Blume–Emery–Griffiths model on the centred rectangular lattice, with J₁, J₂, K₁ and D

The infinite centred rectangular lattice consists of the integer points (x, y) with x + y even, with metric R² = x² + 2y². Each site has a spin S = 0 or ±1, and H = Σ J SᵢSⱼ + Σ K Sᵢ²Sⱼ² + Σ D Sᵢ², counting each pair once, with couplings labelled by symmetry class.

class | R² | example | pairs per site
1 | 3 | (0,0) to (1,1) | 2
2 | 4 | (0,0) to (2,0) | 1

Bound the ground-state energy per site, E₀, for (J₁, J₂, K₁, D) = (−2, 1, 1, 1), (3, 1, 2, 1), (4, 3, 4, 1), (2, 1, 1, 3), (−4, 3, −3, 1) and (3, −3, 1, 1).

With spatial averages Q = ⟨S²⟩, C = ⟨SᵢSⱼ⟩ and X = ⟨Sᵢ²Sⱼ²⟩, the energy per site is E = 2J₁C₁ + J₂C₂ + 2K₁X₁ + DQ. An inequality that holds in every state of a small cluster can be averaged over all the cluster's symmetry images. That makes it a linear constraint on these moments in any configuration, periodic or not. Below, a, b, c, … are the values on a cluster's sites, in order, and brackets give the classes of their pairs. Each step adds a constraint that the last optimum violates, and minimizes E again. The steps were picked from a wider search, with the final certificate known.

For (−2, 1, 1, 1), E = Q − 4C₁ + C₂ + 2X₁. Term by term, E ≥ −5 at the moments (Q, C₁, C₂, X₁) = (0, 1, −1, 0).
On the pair a (0,0), b (1,1) [in class 1], the integer N = a−b has ⟨N⟩ = 0 and ⟨N²⟩ = 2Q − 2C₁, so N(N−1) ≥ 0 gives L₁ = Q − C₁ ≥ 0. It was −1 at the last optimum; now linear programming gives E ≥ −4 at (1, 1, −1, 0).
On the sites of L₁, −ab + a²b² ≥ 0 in all 3² states, so L₂ = −C₁ + X₁ ≥ 0. It was −1; now E ≥ −2 at (1, 1, −1, 1).
On the triangle a (0,0), b (2,0), c (1,1) [ac, bc in class 1; ab in 2], (a+b−2c)(a+b−2c−1) ≥ 0 gives L₃ = 3Q − 4C₁ + C₂ ≥ 0. It was −2; now E ≥ −1 at (1, 1/2, −1, 1/2).
On the sites of L₁, −a² − b² + a²b² ≥ −1 in all 3² states, so L₄ = 1 − 2Q + X₁ ≥ 0. It was −1/2; now E ≥ −4/5 at (3/5, 1/5, −1, 1/5).
On (0,0), (2,0) [in class 2], a² + b² + 2ab ≥ 0 in all 3² states, so L₅ = Q + C₂ ≥ 0. It was −2/5; now E ≥ −2/3 at (2/3, 1/3, −2/3, 1/3).
On the sites of L₃, a² + b² + 2c² + 2ab − 2ac − 2bc − a²c² − b²c² ≥ 0 in all 3³ states, so L₆ = 2Q − 2C₁ + C₂ − X₁ ≥ 0. It was −1/3; now E ≥ −2/5 at (3/5, 1/5, −3/5, 1/5).
On the sites of L₃, a² + b² + 2ab − ac − bc ≥ 0 in all 3³ states, so L₇ = Q − C₁ + C₂ ≥ 0. It was −1/5; now E ≥ −1/3 at (2/3, 1/3, −1/3, 1/3).
The certificate is E + 1/3 = (7/3)L₂ + (1/3)L₄ + (2/3)L₆ + (1/3)L₇, in which no term is negative. From above, a search of periodic cells suggests S = −1 where x ≡ 0, 1 mod 6; S = +1 for 3, 4; otherwise S = 0 (6-site cell). Per cell SᵢSⱼ sums to 4 over 12 and −2 over 6 pairs, which matches the optimum, so E₀ = −1/3.
Relative to the ordering energy (a uniformly random configuration’s energy minus this one’s), 14/9 + 1/3 = 17/9, the gap went 247%, 194%, 88%, 35%, 25%, 18%, 3.5%, 0, and dropping one constraint reopens it to 35% (L₂), 8.8% (L₄), 8.8% (L₆) or 3.5% (L₇). The simpler choice of S = 0 everywhere has moments (0, 0, 0, 0), so the certificate's nonzero term is L₄ = 1, and it lies (1/3)·1 = 1/3 above the lower bound.

For (3, 1, 2, 1), E = Q + 6C₁ + C₂ + 4X₁. With L₁ to L₇, E ≥ −6 at (0, −1, 0, 0).
On the sites of L₁, ab + a²b² ≥ 0 in all 3² states, so L₈ = C₁ + X₁ ≥ 0. It was −1; now E ≥ −2 at (0, −1, 0, 1).
On the sites of L₁, a² + b² − 2a²b² ≥ 0 in all 3² states, so L₉ = Q − X₁ ≥ 0. It was −1, but (1, −1, −1, 1) still reaches −2.
On the sites of L₃, a² + b² + 2c² + 2ab + 2ac + 2bc − a²c² − b²c² ≥ 0 in all 3³ states, so L₁₀ = 2Q + 2C₁ + C₂ − X₁ ≥ 0. It was −2; now E ≥ −2/5 at (3/5, −1/5, −3/5, 1/5).
On the sites of L₃, a² + b² + 2ab + ac + bc ≥ 0 in all 3³ states, so L₁₁ = Q + C₁ + C₂ ≥ 0. It was −1/5; now E ≥ −1/3 at (2/3, −1/3, −1/3, 1/3).
The certificate is E + 1/3 = (1/3)L₄ + (13/3)L₈ + (2/3)L₁₀ + (1/3)L₁₁. Take S = −1 where x ≡ 0 mod 3; S = +1 for 2; otherwise S = 0 (3-site cell). Per cell SᵢSⱼ sums to −2 over 6 and −1 over 3 pairs, which matches the optimum, so E₀ = −1/3.
Relative to the ordering energy, 22/9 + 1/3 = 25/9, the gap went 204%, 60%, 60%, 2.4%, 0, and dropping one constraint reopens it to 6.0% (L₄), 150% (L₈), 24% (L₁₀) or 2.4% (L₁₁). For general couplings the multipliers are (2J₁ + J₂ − 2K₁ − 2D)/3 on L₄, (2J₁ − 2J₂ + 4K₁ + D)/3 on L₈, (4J₁ − J₂ − 4K₁ − D)/3 on L₁₀ and (4J₂ + 4K₁ + D − 4J₁)/3 on L₁₁. Varying D alone, the proof holds for 0 ≤ D ≤ 3/2. Below 0 the structure is beaten by S = −1 where x ≡ 0 mod 2; otherwise S = +1 (2-site cell), with moments (1, −1, 1, 1). Above 3/2 it is beaten by S = 0 everywhere, with moments (0, 0, 0, 0).

For (4, 3, 4, 1), E = Q + 8C₁ + 3C₂ + 8X₁. With L₁ to L₁₁, E ≥ −1 at (1/2, 0, −1/2, 0).
The certificate is E + 1 = L₄ + 5L₈ + 3L₁₁ + 2X₁. Take S = −1 at (0,0); S = +1 at (0,2); otherwise S = 0, with periods (2,2), (2,−2) (4-site cell). Per cell SᵢSⱼ sums to 0 over 8 and −2 over 4 pairs, which matches the optimum, so E₀ = −1.
Relative to the ordering energy, 38/9 + 1 = 47/9, dropping one constraint reopens the gap to 19% (L₄), 67% (L₈) or 3.8% (L₁₁). For general couplings the multipliers are (J₂ − D)/2 on L₄, 2J₁ − J₂ on L₈, J₂ on L₁₁ and (J₂ + 4K₁ + D − 4J₁)/2 on X₁. Varying J₂ alone, the proof holds for 1 ≤ J₂ ≤ 8. Below 1 the structure is beaten by S = 0 everywhere, with moments (0, 0, 0, 0).

For (2, 1, 1, 3), E = 3Q + 4C₁ + C₂ + 2X₁. With L₁ to L₁₁, E ≥ 0 at (0, 0, 0, 0).
The certificate is E = 3L₈ + L₉ + L₁₁ + Q. Take S = 0 everywhere. Per cell SᵢSⱼ sums to 0 over 2 and 0 over 1 pairs, which matches the optimum, so E₀ = 0.
Relative to the ordering energy, 26/9, dropping one constraint reopens the gap to 52% (L₈). Dropping just L₉ or L₁₁ costs nothing. As C₂ = −L₈ − L₉ + L₁₁, any configuration within ε of E₀ has −ε ≤ C₂ ≤ ε.

For (−4, 3, −3, 1), E = Q − 8C₁ + 3C₂ − 6X₁. With L₁ to L₁₁, E ≥ −10 at (1, 1, 1, 1).
The certificate is E + 10 = 3L₆ + 5(1 − Q) + 2(1 − C₁) + 3(1 − X₁). Take S = +1 everywhere. Per cell SᵢSⱼ sums to 2 over 2 and 1 over 1 pairs, which matches the optimum, so E₀ = −10.
Relative to the ordering energy, −2 + 10 = 8, dropping one constraint reopens the gap to 17% (L₆). As C₂ = 1 + L₆ + 2(1 − Q) − 2(1 − C₁) − (1 − X₁), and C₂ ≤ 1 always, any configuration within ε of E₀ has 1 − ε ≤ C₂ ≤ 1.

For (3, −3, 1, 1), E = Q + 6C₁ − 3C₂ + 2X₁. With L₁ to L₁₁, E ≥ −6 at (1, −1, 1, 1).
The certificate is E + 6 = 3L₈ + L₉ + 3(1 + C₁) + 3(1 − C₂). Take S = −1 where x ≡ 0 mod 2; otherwise S = +1 (2-site cell). Per cell SᵢSⱼ sums to −4 over 4 and 2 over 2 pairs, which matches the optimum, so E₀ = −6.
Relative to the ordering energy, 14/9 + 6 = 68/9, dropping one constraint reopens the gap to 33% (L₈). Dropping just L₉ costs nothing. The simpler choice of S = 0 everywhere has moments (0, 0, 0, 0), so the certificate's nonzero terms are 1 + C₁ = 1 and 1 − C₂ = 1, and it lies 3·1 + 3·1 = 6 above the lower bound.

The searches whose results were kept took 0.2 s.